Bounds along a uniform stretch of LiH₃⁴⁺ (centred triangle)

Two electrons move in the continuum around fixed nuclei: H(1), H(2) and H(3) form an equilateral triangle, at a distance R from Li at its centre. In atomic units Ĥ = h₁ + h₂ + 1/r₁₂ + 10.7320…/R, with h = −∇²/2 − 3/r_Li − 1/r_H(1) − 1/r_H(2) − 1/r_H(3), and the last term of Ĥ is the Coulomb energy among the centres. A third electron is also added, with its own h and repulsions. The point group is D3h, with Li at (0, 0, 0)R, H(1) at (1.00, 0, 0)R, H(2) at (−0.50, 0.87, 0)R and H(3) at (−0.50, −0.87, 0)R. Enclose the lowest singlet, triplet, doublet and quartet at R = 0.8, 1.5 and 2.5, and the two-electron levels between those sizes.

Bounds are rounded outwards (lower ones down, upper ones up), with a²L rounded down and the tangents' coefficients up. Gaps come from the printed numbers.

Certified lower bounds on the lowest few levels of h are:

R | 1a₁′ | 1e′ | 2a₁′ | 1a₂″
0.8 | −8.194 | −3.995 | −3.236 | −3.405
1.5 | −6.503 | −3.148 | −2.924 | −2.730
2.5 | −5.710 | −2.418 | −2.379 | −2.217

The electrons' repulsion is positive, so filling those levels gives a lower bound, called bare. Bazley's bound restores part of the repulsion, by the Cauchy–Schwarz inequality 1/r₁₂ ≥ (Q r₁₂ Q)⁻¹ on a set Q of orbital pairs. Correlated Gaussians give the upper bound. If that lies below Bazley's bound ρ on the next level of the same symmetry (or a later one, if several are treated together), their residual, weighted by the inverse kinetic energy, gives a third lower bound (Temple and Lehmann). The lowest singlet has no node and so is totally symmetric, while for other spins the lower bounds are taken over every symmetry and Gaussians are tried in the likeliest. The leading configurations' weights are uncertified. These first tables omit the Coulomb energy among the centres, and give in brackets the gap to the upper bound as a share of the trial function's mean electron repulsion W.

R | lowest singlet found | W | bare | Bazley | ρ | best enclosure
0.8 | ¹A₁′ (1a₁′)² 98% | 1.694 | −16.388 | −14.670 (6.1%) | −10.504 | [−14.5662164, −14.5661999] (0.00097%)
1.5 | ¹A₁′ (1a₁′)² 96% | 1.568 | −13.006 | −11.419 (8.5%) | −8.655 | [−11.2853436, −11.2853334] (0.00065%)
2.5 | ¹A₁′ (1a₁′)² 96% | 1.567 | −11.420 | −9.839 (10%) | −7.512 | [−9.68076378, −9.68075885] (0.00031%)

R | lowest triplet found | W | bare | Bazley | ρ | best enclosure
0.8 | ³E′ 1a₁′ 1e′ 98% | 0.894 | −12.189 | −11.271 (1.4%) | −9.672 | [−11.258380, −11.258146] (0.026%)
1.5 | ³E′ 1a₁′ 1e′ 98% | 0.693 | −9.651 | −8.935 (2.0%) | −7.934 | [−8.921469, −8.921194] (0.040%)
2.5 | ³A₁′ 1a₁′ 2a₁′ 96% | 0.490 | −8.128 | −7.571 (3.6%) | −6.905 | [−7.553661, −7.553541] (0.024%)

The other symmetries are above −8.786 at R = 1.5 and above −7.537202 at 2.5, so ³E′ and ³A₁′ cross between those sizes.

R | lowest doublet found | W | bare | Bazley | ρ | best enclosure
0.8 | ²E′ | 3.354 | −20.383 | −16.829 (4.0%) | −15.635 | [−16.7957, −16.6963] (3.0%)
1.5 | ²E′ | 2.805 | −16.154 | −13.178 (5.6%) | −12.373 | [−13.130, −13.022] (3.9%)
2.5 | ²A₁′ | 2.443 | −13.838 | −11.220 (7.1%) | −10.619 | [−11.203, −11.0472] (6.4%)

R | lowest quartet found | W | bare | Bazley | ρ | best enclosure
0.8 | ⁴A₂′ | 2.386 | −16.184 | −13.664 (1.3%) | −12.304 | [−13.6585, −13.6332] (1.1%)
1.5 | ⁴A₂′ | 1.794 | −12.799 | −10.888 (1.8%) | −9.974 | [−10.8857, −10.8553] (1.7%)
2.5 | ⁴E′ | 1.247 | −10.546 | −9.122 (2.2%) | −8.555 | [−9.1219, −9.0950] (2.2%)

The other symmetries are above −10.801 at R = 1.5 and above −9.075 at 2.5, so ⁴A₂′ and ⁴E′ cross between those sizes.

R | triplet − singlet with Bazley's bounds | with the best
0.8 | [3.2951999, 3.411854] | [3.3078199, 3.3080704]
1.5 | [2.3503334, 2.497806] | [2.3638644, 2.3641496]
2.5 | [2.10975885, 2.285459] | [2.12709785, 2.12722278]

Scaling lengths by R turns R²Ĥ into a kinetic energy plus R times a fixed potential, so for the total energy R²E is concave. At each size a, adding the centres' unrounded energy gives totals L ≤ E ≤ U. Chords of a²L bound R²E from below, and the trial function, of kinetic energy T, gives the tangent a²T + a(U − T)R from above. U is raised by 0.0001, which covers the rounding of T for R ≥ a/2.

a | singlet [L, U] | T | a²L | tangent | halfway to the next size
0.8 | [−1.1512, −1.1510] | 8.1533 | −0.7368 | 5.2182 − 7.4434R | E(1.15) ∈ [−3.8, −2.5]
1.5 | [−4.1307, −4.1305] | 7.2923 | −9.2941 | 16.4077 − 17.1342R | E(2) ∈ [−5.38, −4.46]
2.5 | [−5.3880, −5.3878] | 7.2756 | −33.6750 | 45.4725 − 31.6585R | —

a | triplet [L, U] | T | a²L | tangent | halfway to the next size
0.8 | [2.1566, 2.1571] | 7.0738 | 1.3802 | 4.5273 − 3.9333R | E(1.15) ∈ [−0.99, −0.01]
1.5 | [−1.7668, −1.7663] | 5.7565 | −3.9753 | 12.9522 − 11.2842R | E(2) ∈ [−3.05, −2.40]
2.5 | [−3.2609, −3.2606] | 5.3954 | −20.3807 | 33.7213 − 21.6400R | —